NH₅¹¹⁺ as a pentagonal pyramid: a lower bound from the local energy, built term by term

An electron moves around these fixed nuclei, with positions (x, y, z) in bohr:
  1: charge 7 at (0, 0, 0.004)
  2: charge 1 at (0.425, 0, −0.271)
  3: charge 1 at (0.131, 0.405, −0.271)
  4: charge 1 at (−0.344, 0.25, −0.271)
  5: charge 1 at (−0.344, −0.25, −0.271)
  6: charge 1 at (0.131, −0.405, −0.271)
E is the ground-state energy. In atomic units, without the constant repulsion between the nuclei, H = −∇²/2 + V, where V is the sum over the nuclei of −(charge)/(distance from the nucleus). Write Δ for ∇².
A variational calculation with many Gaussians gives E ≈ −34.428 (computed). The task is to prove a lower bound without a basis set.

Terms that are alike share a coefficient, and are written as sums:
  Σ is over all the nuclei
  Σ_A is over nucleus 1
  Σ_B is over nuclei 2, 3, 4, 5 and 6
  Σ_K is over the pairs (1, 2), (1, 3), (1, 4), (1, 5) and (1, 6), 0.51 apart
  Σ_L is over the pairs (2, 3), (2, 6), (3, 4), (4, 5) and (5, 6), 0.50 apart
  Σ_T is over the triples (1, 2, 3), (1, 2, 6), (1, 3, 4), (1, 4, 5) and (1, 5, 6)
Inside a sum, a, b and d are the electron's distances from the first, second and third nucleus. So |∇a| = 1 and Δa = 2/a, and c = ∇a·∇b is the cosine of the angle between the directions to the two nuclei. Also r² = x² + y² + z².

The local energy of φ = exp(−S) is
  W = Hφ/φ = V + ΔS/2 − |∇S|²/2.
For any state ψ, integration by parts gives ⟨ψ|H − W|ψ⟩ = ∫|∇ψ − ψ∇φ/φ|²/2 ≥ 0, so E ≥ inf W (Barta's inequality). Here S must be finite inside the region. It may have cusps, but no kink across a surface, which would add a delta function to W. W is concave in the coefficients of S, so optimizing them is a convex problem with one constraint for each configuration, and only a few constraints are active. Adding a multiple of f to S changes W at the rate Δf/2 − ∇S·∇f. It can raise the best bound by at most its coefficient times the sum of these rates, weighted by the active constraints' Lagrange multipliers. Limits are for ε → 0⁺. Where W diverges, the constraint is that its leading coefficient is not negative, and the rates are those of that coefficient. The rates use the printed coefficients. Multipliers and optimized values are only computed. The multipliers add up to 1, apart from those where W diverges, and negligible ones are left out. “Proved” means that W ≥ the bound was verified for all configurations by interval arithmetic on boxes, with 1/r as a coordinate far away, and with each pole bounded through its coefficient. Proved bounds are rounded down, and the gaps and their percentages come from the bounds and E as printed.

Start with S = α Σ_A(a) + β Σ_B(a), a product of orbitals on all the nuclei. W's poles at the nuclei must not be negative, so α ≥ 7 and β ≥ 1. But far away all the ∇a are parallel, so |∇S|² tends to at least 144, and the best bound is only −72. S needs each cusp only near its own nucleus.

Each new term comes from a scan of simple ones, with additive constants sized from the variational calculation. Every candidate in turn is added, with all the coefficients roughly optimized, and one is picked by how close its bound comes to the computed E, with a penalty for a long formula. The other candidates shown are sampled afterwards, favouring those that gain, but leaving out any that beat it or nearly tie. Pairs of the candidates shown are tried too, though some may be skipped. A pair is kept only if it looks clearly better than those tried that include the term picked and have no tiny coefficient. The search also tries dropping a term that it added earlier, or changing any additive constant in it. These tries are reported only when they are adopted.

Round 1. About 150 candidates are tried for a term γf, including these:
  f = Σ_A(a²/(0.5 + a)), Δf = Σ_A(6/(0.5 + a) − 6a/(0.5 + a)² + 2a²/(0.5 + a)³).
  f = ln(Σ(1/(1 + a)²)), for which, with m for the sum, ∇m = Σ((−2/(1 + a)³)∇a), Δm = Σ(6/(1 + a)⁴ − 4/(a(1 + a)³)) and Δf = Δm/m − |∇m|²/m².
  f = 1/Σ(a), for which, with m for the sum, ∇m = Σ((1)∇a), Δm = Σ(2/a) and Δf = 2|∇m|²/m³ − Δm/m².
  f = Σ_L((a − b)²), Δf = Σ_L(12 − 4a/b − 4b/a − 4c).
  f = Σ_K(b/(0.5 + a)), Δf = Σ_K(2/(b(0.5 + a)) − 2b/(a(0.5 + a)²) − 2c/(0.5 + a)² + 2b/(0.5 + a)³).
  f = ln(10 Σ_A(exp(−4a)) + Σ_B(exp(−4a))).
With all the coefficients optimized again:
  f | best γ | bound
  Σ_A(a²/(0.5 + a)) | −1.7 | −55.0
  ln(Σ(1/(1 + a)²)) | −2.1 | −36.3
  1/Σ(a) | −2.3 | −59.1
  Σ_L((a − b)²) | −0.44 | −38.4
  Σ_K(b/(0.5 + a)) | −0.73 | −45.5
  ln(10 Σ_A(exp(−4a)) + Σ_B(exp(−4a))) | −0.71 | −35.1
Keep ln(10 Σ_A(exp(−4a)) + Σ_B(exp(−4a))), so that S = α Σ_A(a) + β Σ_B(a) + γ ln(10 Σ_A(exp(−4a)) + Σ_B(exp(−4a))).
With γ = −0.7, β = 0.06 and α = 4.42, E ≥ −35.08 is proved, which leaves a gap of 0.65 to the computed E.
At the optimum, the active constraints are:
  (1) (0, 0, −0.29), 0.29 from nucleus 1: multiplier 0.59
  (2) (0, 0, 0.086), 0.082 from nucleus 1: multiplier 0.41

Round 2. About 150 candidates are tried for a term δf, including these:
  f = ln(0.1 Σ_A(exp(−4a)) + Σ_B(exp(−4a))).
  f = Σ_T(ln(a + b + d)).
  f = Σ_T(1/(a + b + d)).
  f = ln(0.03 Σ_A(exp(−4a)) + Σ_B(exp(−4a))).
One more from the sample is left out, because its weighted sum of rates is unreliable.
With all the coefficients optimized again:
  f | rates at (1), (2) | weighted sum | best δ | bound
  ln(0.1 Σ_A(exp(−4a)) + Σ_B(exp(−4a))) | 0.43, 12 | 5.2 | 0.044 | −34.83
  Σ_T(ln(a + b + d)) | −3.4, −16 | −8.6 | −0.049 | −34.64
  Σ_T(1/(a + b + d)) | 9.3, 23 | 15 | 0.029 | −34.67
  ln(0.03 Σ_A(exp(−4a)) + Σ_B(exp(−4a))) | −0.023, 15 | 6.1 | 0.040 | −34.81
Keep Σ_T(ln(a + b + d)), so that S = α Σ_A(a) + β Σ_B(a) + γ ln(10 Σ_A(exp(−4a)) + Σ_B(exp(−4a))) + δ Σ_T(ln(a + b + d)).
With δ = −0.05, γ = −0.7, β = 0.15 and α = 4.621, E ≥ −34.65 is proved, which leaves a gap of 0.22.
At the optimum, the active constraints are:
  (1) (−0.11, 0, −0.22), 0.25 from nucleus 1: multiplier 0.6
  (2) (0, 0, 0.21), 0.21 from nucleus 1: multiplier 0.4
  (3) (ε, 0, 0.004), on nucleus 1: εW → α − 3.75γ + 4.94δ − 7 (to three digits), multiplier 2.6

Round 3. About 150 candidates are tried for a term ηf, including these:
  f = ln(2 Σ_A(exp(−8a)) + Σ_B(exp(−8a))).
  f = Σ_K((a − b)⁴), Δf = Σ_K(8(a − b)³/a − 8(a − b)³/b + 24(1 − c)(a − b)²).
  f = ln(Σ(exp(−8a))), for which, with m for the sum, ∇m = Σ((−8 exp(−8a))∇a), Δm = Σ((64 − 16/a) exp(−8a)) and Δf = Δm/m − |∇m|²/m².
  f = Σ_K((a − b)²/(a + b)²), Δf = Σ_K(4(a − b)/(a(a + b)²) − 4(a − b)/(b(a + b)²) + 4(1 − c)/(a + b)² − 4(a − b)²/(a(a + b)³) − 4(a − b)²/(b(a + b)³) + 12(1 + c)(a − b)²/(a + b)⁴).
With all the coefficients optimized again:
  f | rates at (1), (2), (3) | weighted sum | best η | bound
  ln(2 Σ_A(exp(−8a)) + Σ_B(exp(−8a))) | 22.4, 23.2, −7.67 | 2.8 | 0.029 | −34.570
  Σ_K((a − b)⁴) | 2.6, 0.52, −2.6 | −5.0 | −0.020 | −34.560
  ln(Σ(exp(−8a))) | 18.4, 24.8, −7.36 | 1.8 | 0.028 | −34.617
  Σ_K((a − b)²/(a + b)²) | 48, 35, −39 | −59 | −0.00094 | −34.616
Keep Σ_K((a − b)⁴), so that S = α Σ_A(a) + β Σ_B(a) + γ ln(10 Σ_A(exp(−4a)) + Σ_B(exp(−4a))) + δ Σ_T(ln(a + b + d)) + η Σ_K((a − b)⁴).
With η = −0.02, δ = −0.053, γ = −0.623, β = 0.162 and α = 4.874, E ≥ −34.565 is proved, which leaves a gap of 0.14.
At the optimum, the active constraints are:
  (1) (−0.14, 0, −0.16), 0.22 from nucleus 1: multiplier 0.47
  (2) (0, 0, 0.18), 0.18 from nucleus 1: multiplier 0.46
  (3) (0, 0, −0.026), 0.030 from nucleus 1: multiplier 0.07
  (4) (0.425 + ε, 0, −0.271), on nucleus 2: εW → β − 1.5γ + 1.99δ − 0.519η − 1 (to three digits), multiplier 0.28

Round 4. About 140 candidates are tried for a term ζf, including these:
  f = Σ_A(ln(0.03 + a²)), Δf = Σ_A(6/(0.03 + a²) − 4a²/(0.03 + a²)²).
  f = Σ_K(b/(0.05 + a)), Δf = Σ_K(2/(b(0.05 + a)) − 2b/(a(0.05 + a)²) − 2c/(0.05 + a)² + 2b/(0.05 + a)³).
  f = z²/√(0.03 + r²), Δf = −7z²/((0.03 + r²)√(0.03 + r²)) + 3r²z²/((0.03 + r²)²√(0.03 + r²)) + 2/√(0.03 + r²).
  f = ln(Σ(1/(0.2 + a²))), for which, with m for the sum, ∇m = Σ((−2a/(0.2 + a²)²)∇a), Δm = Σ(8a²/(0.2 + a²)³ − 6/(0.2 + a²)²) and Δf = Δm/m − |∇m|²/m².
  f = ln(Σ(1/(0.05 + a²))), for which, with m for the sum, ∇m = Σ((−2a/(0.05 + a²)²)∇a), Δm = Σ(8a²/(0.05 + a²)³ − 6/(0.05 + a²)²) and Δf = Δm/m − |∇m|²/m².
With all the coefficients optimized again:
  f | rates at (1), (2), (3), (4) | weighted sum | best ζ | bound
  Σ_A(ln(0.03 + a²)) | −14, −10, 82, 0 | −5.4 | −0.00084 | −34.557
  Σ_K(b/(0.05 + a)) | 240, 220, −4700, 1.8 | −110 | no gain (meaning under about 1% of what is left to gain)
  z²/√(0.03 + r²) | −3.6, −9.6, 3.3, 0 | −5.9 | −0.013 | −34.510
  ln(Σ(1/(0.2 + a²))) | −3.7, 6.3, −11, 0 | 0.39 | 0.026 | −34.553
  ln(Σ(1/(0.05 + a²))) | 0.76, 10, −31, 0 | 2.8 | 0.0030 | −34.555
Keep z²/√(0.03 + r²), so that S = α Σ_A(a) + β Σ_B(a) + γ ln(10 Σ_A(exp(−4a)) + Σ_B(exp(−4a))) + δ Σ_T(ln(a + b + d)) + η Σ_K((a − b)⁴) + ζz²/√(0.03 + r²).
With ζ = −0.013, η = −0.023, δ = −0.053, γ = −0.623, β = 0.1654 and α = 4.875, E ≥ −34.512 is proved, which leaves a gap of 0.084.
At the optimum, the active constraints are:
  (1) (−0.165, 0, −0.098), 0.19 from nucleus 1: multiplier 0.47
  (2) (0.001, 0, 0.094), 0.090 from nucleus 1: multiplier 0.21
  (3) (0.073, 0.05, −0.005), 0.089 from nucleus 1: multiplier 0.19
  (4) (−0.51, 0.37, −0.41), 0.25 from nucleus 4: multiplier 0.13

Round 5. About 140 candidates are tried for a term κf, including these:
  f = Σ_K(1/(0.1 + ab)), Δf = Σ_K(−2a/(b(0.1 + ab)²) − 2b/(a(0.1 + ab)²) − 2c/(0.1 + ab)² + 2a²/(0.1 + ab)³ + 2b²/(0.1 + ab)³ + 4abc/(0.1 + ab)³).
  f = Σ_K(ln(0.1 + ab)), Δf = Σ_K(2a/(b(0.1 + ab)) + 2b/(a(0.1 + ab)) + 2c/(0.1 + ab) − a²/(0.1 + ab)² − b²/(0.1 + ab)² − 2abc/(0.1 + ab)²).
  f = Σ_K(ln(0.01 + ab)), Δf = Σ_K(2a/(b(0.01 + ab)) + 2b/(a(0.01 + ab)) + 2c/(0.01 + ab) − a²/(0.01 + ab)² − b²/(0.01 + ab)² − 2abc/(0.01 + ab)²).
One more from the sample is left out, because its weighted sum of rates is unreliable.
With all the coefficients optimized again:
  f | rates at (1), (2), (3), (4) | weighted sum | best κ | bound
  Σ_K(1/(0.1 + ab)) | 210, 19, −110, 170 | 100 | 0.00023 | −34.494
  Σ_K(ln(0.1 + ab)) | −25, 40, 49, −71 | −3.3 | −0.011 | −34.478
  Σ_K(ln(0.01 + ab)) | −70, −59, −6.9, −93 | −59 | −0.000065 | −34.506
Keep Σ_K(ln(0.1 + ab)), so that S = α Σ_A(a) + β Σ_B(a) + γ ln(10 Σ_A(exp(−4a)) + Σ_B(exp(−4a))) + δ Σ_T(ln(a + b + d)) + η Σ_K((a − b)⁴) + ζz²/√(0.03 + r²) + κ Σ_K(ln(0.1 + ab)).
With κ = −0.01, ζ = −0.014, η = −0.061, δ = −0.0384, γ = −0.65, β = 0.1543 and α = 4.8453, E ≥ −34.48 is proved, which leaves a gap of 0.052.
At the optimum, the active constraints are:
  (1) (−0.128, 0, 0.072), 0.14 from nucleus 1: multiplier 0.51
  (2) (−0.2, 0, −0.18), 0.27 from nucleus 1: multiplier 0.34
  (3) (0, 0, −0.042), 0.046 from nucleus 1: multiplier 0.08
  (4) (−0.56, 0.41, −0.46), 0.33 from nucleus 4: multiplier 0.07
  (5) (ε, 0, 0.004), on nucleus 1: εW → α − 3.75γ + 4.94δ − 2.6η + 25.3κ − 7 (to three digits), multiplier 0.35

Round 6. About 130 candidates are tried for a term νf, including these:
  f = Σ_L((a − b)²).
  f = Σ_L(ln(0.1 + ab)), Δf = Σ_L(2a/(b(0.1 + ab)) + 2b/(a(0.1 + ab)) + 2c/(0.1 + ab) − a²/(0.1 + ab)² − b²/(0.1 + ab)² − 2abc/(0.1 + ab)²).
  f = Σ_B(a²/(0.5 + a)), Δf = Σ_B(6/(0.5 + a) − 6a/(0.5 + a)² + 2a²/(0.5 + a)³).
  f = ln(2 Σ_A(exp(−15a)) + Σ_B(exp(−15a))).
  f = ln(0.01 + r²), Δf = 6/(0.01 + r²) − 4r²/(0.01 + r²)².
  f = z²/(0.01 + r²)², Δf = 2/(0.01 + r²)² − 28z²/(0.01 + r²)³ + 24r²z²/(0.01 + r²)⁴.
  f = Σ_K(ln(a² + b²)), Δf = Σ_K(12/(a² + b²) − 4a²/(a² + b²)² − 4b²/(a² + b²)² − 8abc/(a² + b²)²).
With all the coefficients optimized again:
  f | rates at (1), (2), (3), (4), (5) | weighted sum | best ν | bound
  Σ_L((a − b)²) | 0.97, −1.1, 5.4, −0.72, 0 | 0.50 | 0.0031 | −34.478
  Σ_L(ln(0.1 + ab)) | −23.9, 30.4, 67.7, −67.9, 0 | −1.2 | −0.0039 | −34.476
  Σ_B(a²/(0.5 + a)) | −5.08, 7.17, 20.8, −21.0, 0 | 0.041 | no gain
  ln(2 Σ_A(exp(−15a)) + Σ_B(exp(−15a))) | 6.1, 81, −220, 70, −15 | 13 | 0.0013 | −34.467
  ln(0.01 + r²) | −15, −28, 180, −17, 0 | −4.0 | −0.00020 | −34.478
  z²/(0.01 + r²)² | 220, 130, −8800, 8.7, 0 | −550 | −0.0000013 | −34.478
  Σ_K(ln(a² + b²)) | −25, 18, 140, −78, 0 | −0.89 | no gain
Keep ln(2 Σ_A(exp(−15a)) + Σ_B(exp(−15a))), so that S = α Σ_A(a) + β Σ_B(a) + γ ln(10 Σ_A(exp(−4a)) + Σ_B(exp(−4a))) + δ Σ_T(ln(a + b + d)) + η Σ_K((a − b)⁴) + ζz²/√(0.03 + r²) + κ Σ_K(ln(0.1 + ab)) + ν ln(2 Σ_A(exp(−15a)) + Σ_B(exp(−15a))).
With ν = 0.0013, κ = −0.01, ζ = −0.012, η = −0.0586, δ = −0.038, γ = −0.659, β = 0.151 and α = 4.8352, E ≥ −34.468 is proved, which leaves a gap of 0.040.

In all, S = 4.8352 Σ_A(a) + 0.151 Σ_B(a) − 0.659 ln(10 Σ_A(exp(−4a)) + Σ_B(exp(−4a))) − 0.038 Σ_T(ln(a + b + d)) − 0.0586 Σ_K((a − b)⁴) − 0.012z²/√(0.03 + r²) − 0.01 Σ_K(ln(0.1 + ab)) + 0.0013 ln(2 Σ_A(exp(−15a)) + Σ_B(exp(−15a)))
gives E ≥ −34.468. The gap is 0.12% of the binding energy, −E.